Chiral XY chain with a biquadratic coupling in the potential 0.6(1 − cos x) + 0.2(1 − cos 2x)

An infinite classical chain has planar spins at angles xᵢ, and H = Σ [W(xᵢ₊₁ − xᵢ) + V(xᵢ)], with W(d) = 1 − cos(d − a) + 0.2(1 − cos 2d) and V(x) = 0.6(1 − cos x) + 0.2(1 − cos 2x). Bound the least energy per site, E₀, over all configurations and mean twists, for a = 30°, 65°, 90°, 105°, 150° and 160°.

Bounds are rounded outwards (lower ones down, upper ones up). Gaps come from the printed bounds.

Give the link from x to y the energy W(y − x) + (V(x) + V(y))/2 + u(y) − u(x). For any bounded u the last two terms telescope, so the cheapest link bounds E₀ from below. The symmetry (x, y) → (−y, −x) allows an odd u, so take u = Σ bₘ sin mx, with m = 1 to n. A linear program chooses the bₘ, and interval arithmetic on a refined grid, with a bound on the curvature between its points, proves each minimum. By periodicity only |y − x − a| ≤ π matters.

For a = 30°, the trial state, from a search of periodic ones, has every x = 0°. It gives E₀ ≤ 0.13398, while states with mean steps of 51.4° and 60° lie 452% and 528% higher (such comparisons use unrounded energies, and omit rivals with periods over 7 sites, which can lie closer or slightly lower). With u = 0 a cheapest link runs from about −7° to 7°, and changes sin x by 0.24, which a chain cannot do on average. Percentages are relative to the upper bound.

n | bₘ | lower bound | gap
0 | – | 0.0725 | 46%
1 | 0.5 | 0.13397 | 0.0075%

For a = 65°, the trial state has every x = 0°. It gives E₀ ≤ 0.57739, while states with mean steps of 51.4° and 60° lie 40% and 47% higher. With u = 0 a cheapest link runs from about −16° to 16°, and changes sin x by 0.55.

n | bₘ | lower bound | gap
0 | – | 0.327 | 43%
1 | 0.78 | 0.57236 | 0.87%
2 | 0.817, 0.042 | 0.57737 | 0.0035%

For a = 90°, the trial state takes x = 9.5°, 42.7°, 180°, 317.3°, 350.5° and repeats 360° further on, a mean step of 72°. It gives E₀ ≤ 0.95949, while states with mean steps of 60° and 51.4° lie 0.11% and 0.54% higher. With u = 0 a cheapest link runs from about −24° to 24°, and changes sin x by 0.81.

n | bₘ | lower bound | gap
0 | – | 0.595 | 38%
1 | 0.43 | 0.8675 | 9.6%
2 | 0.37, 0.09 | 0.9156 | 4.6%
3 | 0.289, 0.073, 0.074 | 0.9489 | 1.1%
5 | not listed | 0.95881 | 0.071%

For a = 105°, the trial state takes x = −31.7°, 31.7°, 180° and repeats 360° further on, a mean step of 120°. It gives E₀ ≤ 0.97910, while states with mean steps of 102.9° and 90° lie 0.88% and 1.8% higher. With u = 0 a cheapest link runs from about −32° to 32°, and changes sin x by 1.1. A step is skipped if the linear program's unrounded optimum gains under 0.1% on the step before.

n | bₘ | lower bound | gap
0 | – | 0.771 | 21%
1 | 0.21 | 0.9630 | 1.6%
2 | – | gains under 0.1% | –
3 | 0.1119, −0.0095, 0.0555 | 0.97586 | 0.33%
5 | not listed | 0.97908 | 0.0020%

For a = 150°, the trial state takes x = 180°, 360° and repeats 360° further on, a mean step of 180°. It gives E₀ ≤ 0.73398, while states with mean steps of 154.3° and 144° lie 11% and 18% higher. With u = 0 a cheapest link runs from about 2° to 166°, and changes sin x by 0.21.

n | bₘ | lower bound | gap
0 | – | 0.6632 | 9.6%
1 | 0.04 | 0.6676 | 9.0%
2 | 0.03, −0.19 | 0.72887 | 0.70%
3 | 0.075, −0.247, −0.024 | 0.73394 | 0.0054%

For a = 160°, the trial state takes x = 0°, 180° and repeats 360° further on, a mean step of 180°. It gives E₀ ≤ 0.66031, while states with mean steps of 154.3° and 144° lie 22% and 32% higher. With u = 0 a cheapest link runs from about 1° to 171°, and changes sin x by 0.14.

n | bₘ | lower bound | gap
0 | – | 0.6284 | 4.8%
1 | 0.03 | 0.6302 | 4.6%
2 | 0, −0.17 | 0.66030 | 0.0015%

The lower bounds took 4 s.